Energy bounds for the spin-1 Heisenberg–XX chain with bonds from the substitution A → AABB, B → AA

An infinite chain has spins Sₙ of length 1 (ħ = 1). A bond of type A adds Sₙ·Sₙ₊₁ to H, and one of type B adds 0.25 (SˣₙSˣₙ₊₁ + SʸₙSʸₙ₊₁). Each site adds (Sᶻₙ)². The letters are those of the infinite word that A → AABB, B → AA generates. Bound the ground-state energy per site, e.

Bounds are rounded outwards (lower ones down, upper ones up). Gaps come from the printed bounds.

The word begins AABBAABBAAAAAABBAABBAAAA. The letter counts transform by [[2, 2], [2, 0]], with leading eigenvalue 1 + √5, so A and B have frequencies (−1 + √5)/2 and (3 − √5)/2. Counting longer words in the substituted ones gives theirs likewise. Share each term equally among the windows of three spins that hold it. H is the sum of the windows' operators, so e is at least the mean of their lowest levels.

bonds | frequency | operator | lowest level
AA | (−5 + 3√5)/4 | 0.5 S₁·S₂ + 0.5 S₂·S₃ + (1/3) (Sᶻ₁)² + (1/3) (Sᶻ₂)² + (1/3) (Sᶻ₃)² | −1.0631
AB | (3 − √5)/4 | 0.5 S₁·S₂ + 0.125 (Sˣ₂Sˣ₃ + Sʸ₂Sʸ₃) + (1/3) (Sᶻ₁)² + (1/3) (Sᶻ₂)² + (1/3) (Sᶻ₃)² | −0.6574
BA | (3 − √5)/4 | 0.125 (Sˣ₁Sˣ₂ + Sʸ₁Sʸ₂) + 0.5 S₂·S₃ + (1/3) (Sᶻ₁)² + (1/3) (Sᶻ₂)² + (1/3) (Sᶻ₃)² | −0.6574
BB | (3 − √5)/4 | 0.125 (Sˣ₁Sˣ₂ + Sʸ₁Sʸ₂) + 0.125 (Sˣ₂Sˣ₃ + Sʸ₂Sʸ₃) + (1/3) (Sᶻ₁)² + (1/3) (Sᶻ₂)² + (1/3) (Sᶻ₃)² | −0.0877

So e ≥ −0.7219.

On four spins equal shares give −0.6740. Shares may depend on the word, if they still add up along the chain. These optimized and rounded ones do better:

bonds | frequency | operator | lowest level
AAA | −2 + √5 | 0.25 S₁·S₂ + 0.5 S₂·S₃ + 0.25 S₃·S₄ + 0.5 (Sᶻ₂)² + 0.5 (Sᶻ₃)² | −0.95013
AAB | (3 − √5)/4 | 0.25 S₁·S₂ + 0.75 S₂·S₃ + 0.25 (Sˣ₃Sˣ₄ + Sʸ₃Sʸ₄) + 0.5 (Sᶻ₂)² + (Sᶻ₃)² + 0.5 (Sᶻ₄)² | −0.98624
ABB | (3 − √5)/4 | 0 | 0
BAA | (3 − √5)/4 | 0.25 (Sˣ₁Sˣ₂ + Sʸ₁Sʸ₂) + 0.75 S₂·S₃ + 0.25 S₃·S₄ + 0.5 (Sᶻ₁)² + (Sᶻ₂)² + 0.5 (Sᶻ₃)² | −0.98624
BBA | (3 − √5)/4 | 0 | 0

So e ≥ −0.6011.

From above, cut the chain into blocks in symmetrized ground states, so that cut bonds average to zero. For example, open blocks have ground energies −1.000 for A, −0.061 for B, −2.641 for AAA, −1.833 for AAB and −1.109 for ABB. Optimized cuts give e ≤ −0.320 for blocks of up to 2 spins, −0.505 for 4, −0.512 for 6, −0.552 for 8 and −0.552 for 10. With up to six, the main blocks are AAAAB (34% of the spins), AABBA (34%) and BAAB (18%). After 6 substitutions A and B become blocks of 1344 and 832 spins that tile the chain with the frequencies of A and B. On them, matrix-product states of bond dimension 16 have energies of at most −755.07 and −465.53, so the mean energy over the mean length gives e ≤ −0.561.

In the optimized lower bounds below, each window may pass to the next any operator on their common spins, which can beat the shares printed above. A gap is the distance to −0.561, as a fraction of that bound's depth below the infinite-temperature energy of 2/3.

spins | words | equal shares | gap | optimized | gap | time
3 | 4 | −0.7219 | 13% | −0.654 | 7.6% | 0.3 s
4 | 5 | −0.6740 | 9.2% | −0.598 | 3.0% | 0.9 s
5 | 7 | −0.647 | 7.0% | −0.579 | 1.5% | 9 s

Hence −0.579 ≤ e ≤ −0.561. The lower bound comes from the optimized windows of five spins in this table, by a separate certificate that is not printed.